A rational local energy for a Hulthén potential with exponential terms

(a) A particle in three dimensions has H = −∇² + V with V = −16/(e^r − 1) + e^(−r) (ħ²/2m = 1). E₀ is its lowest energy. Bound E₀ by Barta's inequality, with a polynomial factor in the positive function, and by a trial state.
(b) As in (a), with V = −16/(e^r − 1) + 16e^(−r).

Bounds are rounded outwards (lower ones down, upper ones up). Gaps and percentages come from the rounded numbers as printed.

(a) The ground state has no node, so work among s states. On u = rψ, with u(0) = 0, H acts as −u″ + Vu. Put z = 1 − e^(−r) ∈ (0, 1), so that z′ = 1 − z and V = −16/z + 17 − z.

If u > 0 and U = Hu/u, the energy of any gu is ∫u²(g′² + Ug²), so E₀ ≥ inf U.

Take u = φ = z e^(−15r/2). Then
  u′/φ = 1/z − 17/2
  u″/φ = 289/4 − 16/z
  U = −221/4 − z
  U + 225/4 = 1 − z ≥ 0
so E₀ ≥ −225/4 = −56.25.

Take u = (1 − 3z/50)φ with φ = z e^(−186r/25). Then
  u′/φ = 1/z − 214/25 + 354z/625
  u″/φ = −16/z + 45862/625 − 83544z/15625
  U = (−34637/625 + 103963z/31250 + 3z²/50)/(1 − 3z/50)
  (50 − 3z)(U + 34637/625) = 52z/625 + 3z² ≥ 0
so E₀ ≥ −34637/625 = −55.4192.

Upper bound. The mean energy of any trial state is at least E₀. The state u = z e^(−ar) has ⟨zⁿ⁺¹⟩/⟨zⁿ⟩ = (n + 3)/(2a + n + 3), and kinetic energy a(a + 1). So ⟨H⟩ = a(a + 1) − 16(a + 1) + 17 − 3/(2a + 3), which has a minimum near a = 7.49, and a = 749/100 gives E₀ ≤ 635901/10000 − 3396/25 + 17 − 150/899 < −55.41675.

So −55.41920 ≤ E₀ ≤ −55.41675, a gap of 0.0044% of the binding energy. Numerically (uncertified) E₀ ≈ −55.416775. On the same scale the lower bounds −56.25000 and −55.41920 miss it by 1.5% and 0.0044%, and the upper by under 0.0001%.

(b) Put z = 1 − e^(−r) ∈ (0, 1), so that z′ = 1 − z and V = −16/z + 32 − 16z.

Take u = φ = z e^(−15r/2). Then
  u′/φ = 1/z − 17/2
  u″/φ = 289/4 − 16/z
  U = −161/4 − 16z
  U + 225/4 = 16 − 16z = 16(1 − z) ≥ 0
so E₀ ≥ −225/4 = −56.25.

Take u = (1 − 3z/4)φ with φ = z e^(−27r/4). Then
  u′/φ = 1/z − 37/4 + 105z/16
  u″/φ = −16/z + 1357/16 − 3675z/64
  U = (−653/16 + 1115z/64 + 12z²)/(1 − 3z/4)
  (4 − 3z)(U + 769/16) = 29 − 149z/2 + 48z² = 48(z − 149/192)² + 71/768 ≥ 0
so E₀ ≥ −769/16 = −48.0625.

Take u = (1 − 29z/30 + 2z²/5)φ with φ = z e^(−98r/15). Then
  u′/φ = 1/z − 142/15 + 2126z/225 − 286z²/75
  u″/φ = −16/z + 6766/75 − 310738z/3375 + 40898z²/1125
  U = (−3206/75 + 130738z/3375 − 9098z²/1125 − 32z³/5)/(1 − 29z/30 + 2z²/5)
  (30 − 29z + 12z²)(U + 9676/225) = 116/15 − 6376z/75 + 6836z²/25 − 192z³ = (z − 1/5)²(580/3 − 192z) + 248z²/75 ≥ 0
so E₀ ≥ −9676/225 > −43.0045.

Upper bound. The state u = z e^(−ar) has ⟨zⁿ⁺¹⟩/⟨zⁿ⟩ = (n + 3)/(2a + n + 3), and kinetic energy a(a + 1). So ⟨H⟩ = a(a + 1) − 16(a + 1) + 32 − 48/(2a + 3), which has a minimum near a = 7.35, and a = 22/3 gives E₀ ≤ 550/9 − 400/3 + 32 − 144/53 = −20482/477 < −42.9392.

A more flexible state does better. Take u = (1 − 3z/8)φ with φ = z e^(−7r), so that u′/φ = 1/z − 35/4 + 27z/8. Averaging over the normalized φ², ⟨zⁿ⁺¹⟩/⟨zⁿ⟩ = (n + 3)/(n + 17), so ⟨1/z²⟩ = 120, ⟨1/z⟩ = 8, ⟨z⟩ = 3/17, ⟨z²⟩ = 2/51 and ⟨z³⟩ = 10/969. Then
  norm = ⟨1 − 3z/4 + 9z²/64⟩ = 1 − 9/68 + 3/544 = 475/544
  kinetic = ⟨1/z² − 35/(2z) + 1333/16 − 945z/16 + 729z²/64⟩ = 120 − 140 + 1333/16 − 2835/272 + 243/544 = 29015/544
  potential = ⟨−16/z + 44 − 169z/4 + 33z²/2 − 9z³/4⟩ = −128 + 44 − 507/68 + 11/17 − 15/646 = −117355/1292
and E₀ ≤ (29015/544 − 117355/1292)/(475/544) = −77511/1805 < −42.9423.

So −43.0045 ≤ E₀ ≤ −42.9423, a gap of 0.14% of the binding energy. Numerically (uncertified) E₀ ≈ −42.94571. On the same scale the lower bounds −56.2500, −48.0625 and −43.0045 miss it by 31%, 12% and 0.14%, and the upper bounds −42.9392 and −42.9423 by 0.015% and 0.0079%.